Bottom of the lowest band, from local energies, in a tetragonal lattice with space group P4₂/n

A particle in the infinite continuum has H = −∇² + V, where

V = 2 C₁ − 2 C₂ − 2.5 C₃
C₁ = sin x sin z + sin y sin z
C₂ = sin x sin 2z − sin y sin 2z
C₃ = cos x cos y cos z

The coordinates are the phases bᵢ·r of the cell's reciprocal basis, so ∇² = ∂x² + ∂y² + 0.25∂z², with energies in units of ħ²b₁²/2m. Reciprocal vectors G = (h, j, l) have integer entries, and |G|² = h² + j² + 0.25l². Bound the least energy E₀, which is measured from V's mean.

Bounds are rounded outwards (lower ones down, upper ones up). Percentages come from the printed numbers.

Term by term V ≥ −(2×2 + 2×2 + 2.5×1) = −10.5, and subdividing the cell proves V ≥ v = −4.06. To improve on E₀ ≥ −4.06, write H = (∇ + ∇S)†·(∇ + ∇S) + ε, with S real and periodic. Here ε = V + ∇²S − |∇S|² is the local energy of exp(−S). The first term is nonnegative and annihilates exp(−S), so min ε ≤ E₀ ≤ max ε (Barta).

Build S from C₁, C₂ and C₃. Each symmetrized wave C below has −∇²C = tC, so its coefficient in ∇Cᵢ·∇Cⱼ is that in CᵢCⱼ times (tᵢ + tⱼ − t)/2.

wave | t | size at most
C₁ | 1.25 | 2
C₂ | 2 | 2
C₃ | 2.25 | 1
C₄ = cos 2z | 1 | 1
C₅ = sin x sin y | 2 | 1
C₆ = sin x sin y cos 2z | 3 | 1
C₇ = cos 2x + cos 2y | 4 | 2
C₈ = cos 4z | 4 | 1
C₉ = cos 2x cos z − cos 2y cos z | 4.25 | 2
C₁₀ = cos 2x cos 2z + cos 2y cos 2z | 5 | 2
C₁₁ = sin(2x + y) sin z + sin(x − 2y) sin z | 5.25 | 2
C₁₂ = sin(2x − y) sin z − sin(x + 2y) sin z | 5.25 | 2
C₁₃ = sin(2x + y) sin 2z − sin(x − 2y) sin 2z | 6 | 2
C₁₄ = sin(2x − y) sin 2z + sin(x + 2y) sin 2z | 6 | 2
C₁₅ = sin x sin y cos 4z | 6 | 1
C₁₆ = cos 2x cos 3z − cos 2y cos 3z | 6.25 | 2
C₁₇ = sin(2x + y) sin 3z + sin(x − 2y) sin 3z | 7.25 | 2
C₁₈ = sin(2x − y) sin 3z − sin(x + 2y) sin 3z | 7.25 | 2
C₁₉ = cos 2x cos 2y | 8 | 1
C₂₀ = cos 2x cos 4z + cos 2y cos 4z | 8 | 2
C₂₁ = cos 2x cos 2y cos 2z | 9 | 1

C₁² = 1/2 − (1/2) C₄ + C₅ − C₆ − (1/4) C₇ + (1/4) C₁₀, so |∇C₁|² = 5/8 − (3/8) C₄ + (1/4) C₅ + (1/4) C₆ + (3/16) C₇ − (5/16) C₁₀
C₁C₂ = −(1/4) C₉ + (1/4) C₁₆, so ∇C₁·∇C₂ = (1/8) C₉ − (3/8) C₁₆
C₁C₃ = (1/8) C₁₃ + (1/8) C₁₄, so ∇C₁·∇C₃ = −(5/32) C₁₃ − (5/32) C₁₄
C₂² = 1/2 − C₅ − (1/4) C₇ − (1/2) C₈ + C₁₅ + (1/4) C₂₀, so |∇C₂|² = 1 − C₅ − C₁₅ − (1/2) C₂₀
C₂C₃ = (1/8) C₁₁ + (1/8) C₁₂ + (1/8) C₁₇ + (1/8) C₁₈, so ∇C₂·∇C₃ = −(1/16) C₁₁ − (1/16) C₁₂ − (3/16) C₁₇ − (3/16) C₁₈
C₃² = 1/8 + (1/8) C₄ + (1/8) C₇ + (1/8) C₁₀ + (1/8) C₁₉ + (1/8) C₂₁, so |∇C₃|² = 9/32 + (7/32) C₄ + (1/32) C₇ − (1/32) C₁₀ − (7/32) C₁₉ − (9/32) C₂₁

For S = s₁C₁ + s₂C₂ + s₃C₃, ε has mean −0.625 s₁² − s₂² − 0.28125 s₃², and its terms include C₁ times 2 − 1.25 s₁, C₂ times −2 − 2 s₂ and C₃ times −2.5 − 2.25 s₃.

The coefficients 1.6, −1 and −10/9 would make ∇²S cancel V. Tuned for a term-by-term estimate, S = 0.45 C₁ − 0.24 C₂ − 0.59 C₃ gives
ε = −0.282065625 + 1.4375 C₁ − 1.52 C₂ − 1.1725 C₃ − 0.000209375 C₄ + 0.006975 C₅ − 0.050625 C₆ − 0.048846875 C₇ + 0.027 C₉ + 0.074159375 C₁₀ + 0.0177 C₁₁ + 0.0177 C₁₂ − 0.08296875 C₁₃ − 0.08296875 C₁₄ + 0.0576 C₁₅ − 0.081 C₁₆ + 0.0531 C₁₇ + 0.0531 C₁₈ + 0.076146875 C₁₉ + 0.0288 C₂₀ + 0.097903125 C₂₁.
The waves add up to at most 8.512 in size, so E₀ ≥ −8.80, which is no better than v.

Tuned for the true minimum, S = 0.72 C₁ − 0.49 C₂ − 0.62 C₃ gives
ε = −0.6722125 + 1.1 C₁ − 1.02 C₂ − 1.105 C₃ + 0.1103125 C₄ + 0.1105 C₅ − 0.1296 C₆ − 0.1092125 C₇ + 0.0882 C₉ + 0.1740125 C₁₀ + 0.037975 C₁₁ + 0.037975 C₁₂ − 0.1395 C₁₃ − 0.1395 C₁₄ + 0.2401 C₁₅ − 0.2646 C₁₆ + 0.113925 C₁₇ + 0.113925 C₁₈ + 0.0840875 C₁₉ + 0.12005 C₂₀ + 0.1081125 C₂₁.
At (π/2, π/2, 3π/2), ε ≈ −2.20, and subdivision proves −2.24 ≤ ε ≤ 2.3 everywhere.

Since min ε is concave in S, it can be maximized numerically, and then proved by subdivision. The listed waves join S in order of their terms' sizes in the last ε above. The shortfall is measured from the upper end of −1.8135 ≤ E₀ ≤ −1.8134, which Ritz's method and a Schur complement give in 540 fully symmetric functions (the ground state is positive, so it has that symmetry).

waves in S | rounded coefficients of C₁, C₂, C₃ | E₀ ≥ | relative shortfall | time
C₁, C₂ and C₃ | 0.72, −0.49, −0.63 | −2.233 | 23% | 0.6 s
+ C₁₀, C₁₆ | 0.79, −0.55, −0.63 | −2.150 | 19% | 2.7 s
+ C₁₃, C₁₄, C₁₅ | 0.80, −0.58, −0.71 | −2.080 | 15% | 0.6 s
+ C₇, C₉, C₁₇, C₁₈, C₂₀ | 0.91, −0.64, −0.76 | −1.983 | 9.4% | 0.6 s
+ C₄, C₅, C₆, C₈, C₁₁, C₁₂, C₁₉, C₂₁ | 0.94, −0.63, −0.70 | −1.906 | 5.1% | 0.8 s
+ 21 more from the previous row's ε | 1.0, −0.69, −0.75 | −1.857 | 2.4% | 1.7 s

Add one wave to C₁, C₂ and C₃ and optimize again, for six of the 18 others. C₁₃ with a rounded coefficient of −0.024 gives E₀ ≥ −2.174 (removing 14% of the shortfall), C₁₄ with −0.010 gives −2.217 (3.8%), C₁₆ with −0.021 gives −2.165 (16%) and C₂₀ with 0.011 gives −2.222 (2.6%). C₁₀ and C₁₅ each remove little or nothing.

Second-order perturbation theory gives −2²×(1/2)/1.25 − 2²×(1/2)/2 − 2.5²×(1/8)/2.25 ≈ −2.947, which is provably too low, by about 63% of |E₀|.